Critical couplings of the well e^(−r) + 4r e^(−2r), from Birman–Schwinger traces

In the continuum in three dimensions, H = −∇² − g v(r) (ħ = 1, mass ½), with v(r) = e^(−r) + 4r e^(−2r). Bound states with ℓ = 0 appear at couplings g₁ < g₂ < …. Bound the first two from the sums Tₙ = Σⱼ gⱼ⁻ⁿ, then repeat for v multiplied by e^(−r) and for v multiplied by r.

Bounds are rounded outwards (lower ones down, upper ones up). Percentages come from the printed numbers.

At zero energy the reduced radial function obeys f″ = −g v f. Starting from f(∞) = 1, it is regular when the Jost function D(g) = f(0) vanishes. In f = Σ(−g)ⁿfₙ, with f₀ = 1, each fₙ₊₁ is v fₙ integrated twice from infinity. With D = Σ(−g)ⁿdₙ:

v f₀ = e^(−r) + 4r e^(−2r)
f₁ = e^(−r) + (1 + r)e^(−2r)
d₁ = 1 + 1 = 2
v f₁ = e^(−2r) + (1 + 5r)e^(−3r) + (4r + 4r²)e^(−4r)
f₂ = e^(−2r)/4 + (13/27 + 5r/9)e^(−3r) + (7/32 + r/2 + r²/4)e^(−4r)
d₂ = 1/4 + 13/27 + 7/32 = 821/864 ≈ 0.9502315
v f₂ = e^(−3r)/4 + (13/27 + 14r/9)e^(−4r) + (7/32 + 131r/54 + 89r²/36)e^(−5r) + (7r/8 + 2r² + r³)e^(−6r)
f₃ = e^(−3r)/36 + (17/216 + 7r/72)e^(−4r) + (38501/540000 + 1189r/6750 + 89r²/900)e^(−5r) + (53/2592 + 65r/864 + r²/12 + r³/36)e^(−6r)
d₃ = 1/36 + 17/216 + 38501/540000 + 53/2592 = 40141/202500 ≈ 0.1982272
d₄ ≈ 0.02314998, d₅ ≈ 0.001726217

Decimals are shown rounded, and later steps use unrounded values. D is the determinant Π(1 − g/gⱼ) of a positive kernel, so T₁ = d₁, T₂ = d₁T₁ − 2d₂, and so on by Newton's identities:

T₂ = 4 − 821/432 = 907/432 ≈ 2.0995370
T₃ = 907/216 − 821/432 + 40141/67500 = 781189/270000 ≈ 2.8932926
T₄ ≈ 5.7865852 − 1.9950462 + 0.39645432 − 0.092599940 ≈ 4.0953934
T₅ ≈ 5.8200054

Positivity means Tₙ^(−1/n) < g₁ < Tₙ₋₁/Tₙ. By Bonferroni's inequalities, the first zero of D cut off at order n is a lower bound for odd n and an upper one for even n. A validated node count gives 0.7031200 < g₁ < 0.7031201, and brackets give each printed bound's relative error, from the middle of that interval.

n | Tₙ^(−1/n) | Tₙ₋₁/Tₙ | zero at order n
1 | 0.500 (29%) | none | 0.500 (29%)
2 | 0.690 (1.9%) | 0.953 (36%) | 0.818 (16%)
3 | 0.7017 (0.20%) | 0.726 (3.3%) | 0.6975 (0.80%)
4 | 0.70295 (0.024%) | 0.7065 (0.48%) | 0.70343 (0.044%)
5 | 0.703097 (0.0033%) | 0.70368 (0.080%) | 0.703108 (0.0017%)

Four traces also define a 2×2 Ritz problem, (T₁ − gT₂)(T₃ − gT₄) = (T₂ − gT₃)², or g² − 9.310704g + 6.065121 = 0. Its roots G₁ ≈ 0.70476 and G₂ ≈ 8.6059 give g₁ ≤ 0.7048, 2.0 times closer than T₃/T₄, and g₂ ≤ 8.61. Taking G₂⁻⁴ ≈ 0.0001823 out of T₄ raises that trace's bound from 0.7029526 to g₁ ≥ 0.7029605, which removes 4.7% of its error. Taking G₁⁻² ≈ 2.0133 out of T₂ gives g₂ ≥ 3.40, which is 16% below the node count's g₂ ≈ 4.0303.

For v multiplied by e^(−r):
v f₀ = e^(−2r) + 4r e^(−3r)
f₁ = e^(−2r)/4 + (8/27 + 4r/9)e^(−3r)
d₁ = 1/4 + 8/27 = 59/108 ≈ 0.5462963
v f₁ = e^(−4r)/4 + (8/27 + 13r/9)e^(−5r) + (32r/27 + 16r²/9)e^(−6r)
f₂ = e^(−4r)/64 + (118/3375 + 13r/225)e^(−5r) + (14/729 + 16r/243 + 4r²/81)e^(−6r)
d₂ = 1/64 + 118/3375 + 14/729 = 407029/5832000 ≈ 0.06979235
v f₂ = e^(−6r)/64 + (118/3375 + 433r/3600)e^(−7r) + (14/729 + 6248r/30375 + 568r²/2025)e^(−8r) + (56r/729 + 64r²/243 + 16r³/81)e^(−9r)
f₃ = e^(−6r)/2304 + (13103/9261000 + 433r/176400)e^(−7r) + (35329/23328000 + 2627r/486000 + 71r²/16200)e^(−8r) + (848/1594323 + 520r/177147 + 32r²/6561 + 16r³/6561)e^(−9r)
d₃ = 1/2304 + 13103/9261000 + 35329/23328000 + 848/1594323 ≈ 0.003895219
d₄ ≈ 0.0001214192
T₂ = 3481/11664 − 407029/2916000 = 51469/324000 ≈ 0.1588549
T₃ = 3036671/34992000 − 24014711/629856000 + 34081783259/2916548208000 ≈ 0.06034022
T₄ ≈ 0.03296364 − 0.01108686 + 0.00212794 − 0.00048568 ≈ 0.02351904
Then g² − 34.28467g + 81.20609 = 0, so 2.55358 ≤ g₁ ≤ 2.5597 and, from T₂, 12.6 ≤ g₂ ≤ 31.8.

For v multiplied by r:
v f₀ = r e^(−r) + 4r²e^(−2r)
f₁ = (2 + r)e^(−r) + (3/2 + 2r + r²)e^(−2r)
d₁ = 2 + 3/2 = 7/2 = 3.5
v f₁ = (2r + r²)e^(−2r) + (3r/2 + 10r² + 5r³)e^(−3r) + (6r² + 8r³ + 4r⁴)e^(−4r)
f₂ = (7/8 + r + r²/4)e^(−2r) + (109/81 + 149r/54 + 20r²/9 + 5r³/9)e^(−3r) + (57/128 + 21r/16 + 27r²/16 + r³ + r⁴/4)e^(−4r)
d₂ = 7/8 + 109/81 + 57/128 = 27641/10368 ≈ 2.665992
d₃ ≈ 0.8666946, d₄ ≈ 0.1554458
T₂ = 49/4 − 27641/5184 = 35863/5184 ≈ 6.918017
T₃ = 251041/10368 − 193487/20736 + 1263640777/486000000 ≈ 17.48217
T₄ ≈ 61.187606 − 18.443375 + 3.033431 − 0.621783 ≈ 45.15588
Then g² − 5.486457g + 1.970888 = 0, so 0.385766 ≤ g₁ ≤ 0.38645 and, from T₂, 2.12 ≤ g₂ ≤ 5.11.

In these two cases node counts give g₁ ≈ 2.55411 and 0.385822, and g₂ ≈ 14.947 and 2.4755, so g₂/g₁ goes from 5.73 to 5.85 and 6.42. Bargmann's 1/T₁ now falls short of g₁ by 28% and 26%, and T₂^(−1/2) by 1.8% and 1.5%.